Density-matrix conditions for cyclobutenedione in the Hubbard model

The molecule is C₄H₂O₂, with the SMILES O=C1C=CC1=O. Its six heavy atoms, numbered in that order, have one π orbital each, and the six bonds are 1–2–3–4–5–6 and 2–5. The Hamiltonian is H = −t Σ hᵢⱼ + Σ εᵢnᵢ + U Σ nᵢ↑nᵢ↓, where hᵢⱼ = Σσ (c†ᵢσ cⱼσ + h.c.) hops along a bond. Here t = 1 and U = 2, so energies are in units of t. The site energy εᵢ is −1 on oxygens 1 and 6, and 0 elsewhere.

We bound E₀, the lowest energy of this finite lattice model with six π electrons and any spin, by minimizing ⟨H⟩ under conditions that every two-electron density matrix obeys. The dual solutions are verified in interval arithmetic.

Bounds are rounded outwards (lower ones down, upper ones up). Gaps, gains and their percentages come from the printed numbers.

The Hückel levels are −2.414, −1.481, −1, 0.311, 0.414 and 2.170, so six free electrons close a shell below a gap of 1.311. The best determinant found, which breaks spin symmetry with |n↑ − n↓| up to 0.28, gives E₀ ≤ −6.5313 and a Lanczos vector of spin 0 over 400 determinants gives E₀ ≤ −6.9948, a correlation energy of 0.4635.

Averaged over spin rotations and the symmetry (1↔6, 2↔5, 3↔4), the one- and two-electron density matrices have 201 distinct entries, which fix ⟨H⟩ and are tied by ⟨Σnᵢ⟩ = 6 and ⟨c†c(Σnᵢ − 6)⟩ = 0. Condition D asks for ⟨A†A⟩ ≥ 0 for every combination A of products cc, which gives blocks of 21 singlet and 15 triplet pairs. Alone, it lets all 15 electron pairs take the ground state of two electrons with the one-body terms divided by 5. That energy is at least −0.8520 for a singlet and −0.7791 for a triplet, so E₀ ≥ 15×(−0.8520) = −12.7800. This puts 5.29 electrons in one orbital.

Q does the same for c†c†, and G for c†c less a constant, with 36 charge and 36 spin operators. T1 and T2 ask for ⟨A†A + AA†⟩ ≥ 0 with A made of ccc or of c†cc, in which three-electron terms cancel; T2 has 216 spin-½ and 90 spin-3/2 operators. Symmetry splits the blocks further.

conditions | largest block | seconds | E₀ ≥ | gap/correlation energy
DQ | 12 | 0.1 | −7.542 | 118%
DG | 18 | 0.3 | −7.0680 | 16%
DQG | 18 | 0.3 | −7.0431 | 10%
DQG + T1 | 35 | 0.6 | −7.0061 | 2.4%
DQG + T2 terms within a bond | 21 | 0.4 | −7.0431 | 10%
DQG + T2 terms on any two atoms | 48 | 0.6 | −7.0188 | 5.2%
DQG + T1 + T2 | 108 | 3.3 | −6.9983 | 0.76%

The optima found violate the missing conditions by these lowest eigenvalues, for A with a unit vector of coefficients over distinct products of spin orbitals.

optimum | Q (singlet, triplet) | G (charge, spin) | T1 (spin ½, 3/2) | T2 (spin ½, 3/2)
D | −1.9, −1.9 | −2.6, −11 | −1.9, −1.9 | −11, −11
DQ | imposed | −0.20, −0.20 | −0.075, −0.042 | −0.27, −0.20
DG | −0.036, −0.0048 | imposed | −0.033, −0.010 | −0.046, −0.026
DQG | imposed | imposed | −0.014, −0.0046 | −0.017, −0.010
DQG + T1 | imposed | imposed | imposed | −0.0043, −0.0016

A most violated T2 operator at the DQG optimum has 2%, 56% and 42% of its weight on one, two and three atoms. Of the 0.0448 that T1 and T2 gain together, T1 alone brings 83% and T2 within bonds 0%. Taking one block out of DQG lowers its unrounded bound by 0.080 for G's spin block, 0.037 for G's charge block, 0.022 for Q's singlets and 0.018 for D's singlets, and by under 0.001 for D's triplets or Q's triplets. Some of the uncertified optimal moments compare with the symmetry-averaged trial state's as follows.

moment | DQ | DQG | all five | trial state
⟨n₁⟩ | 1.174 | 1.225 | 1.226 | 1.226
⟨n₂⟩ | 0.894 | 0.863 | 0.858 | 0.858
⟨n₃⟩ | 0.931 | 0.912 | 0.916 | 0.916
⟨n₁↑n₁↓⟩ | 0.211 | 0.284 | 0.289 | 0.290
⟨n₂↑n₂↓⟩ | 0.065 | 0.112 | 0.118 | 0.119
⟨n₃↑n₃↓⟩ | 0.080 | 0.115 | 0.126 | 0.127
⟨h₁₂⟩ | 1.601 | 1.550 | 1.571 | 1.576
⟨h₂₃⟩ | 0.696 | 0.773 | 0.757 | 0.755
⟨h₂₅⟩ | 0.542 | 0.601 | 0.594 | 0.590
⟨h₃₄⟩ | 1.478 | 1.392 | 1.430 | 1.434
⟨S₁·S₂⟩ | −0.645 | −0.378 | −0.377 | −0.378
⟨S₂·S₃⟩ | −0.129 | −0.096 | −0.087 | −0.087
⟨S₂·S₅⟩ | −0.076 | −0.056 | −0.051 | −0.047
⟨S₃·S₄⟩ | −0.561 | −0.320 | −0.338 | −0.339
natural occupation 2 | 1.916 | 1.911 | 1.917 | 1.920
natural occupation 3 | 1.916 | 1.868 | 1.882 | 1.885
natural occupation 4 | 0.084 | 0.128 | 0.119 | 0.117
natural occupation 5 | 0.084 | 0.097 | 0.089 | 0.086

As the electron number N varies, the first three rungs give these lower bounds.

N | best determinant | trial spin | E₀ ≤ | DQ | DG | DQG | last gap/correlation energy
4 | −6.505 | 0 | −6.702 | −6.916 | −6.748 | −6.739 | 19%
5 | −6.658 | 1/2 | −6.985 | −7.422 | −7.128 | −7.086 | 31%
6 | −6.5313 | 0 | −6.9948 | −7.542 | −7.0680 | −7.0431 | 10%
7 | −5.292 | 1/2 | −5.606 | −6.073 | −5.944 | −5.725 | 38%
8 | −3.926 | 0 | −4.084 | −4.323 | −4.382 | −4.138 | 34%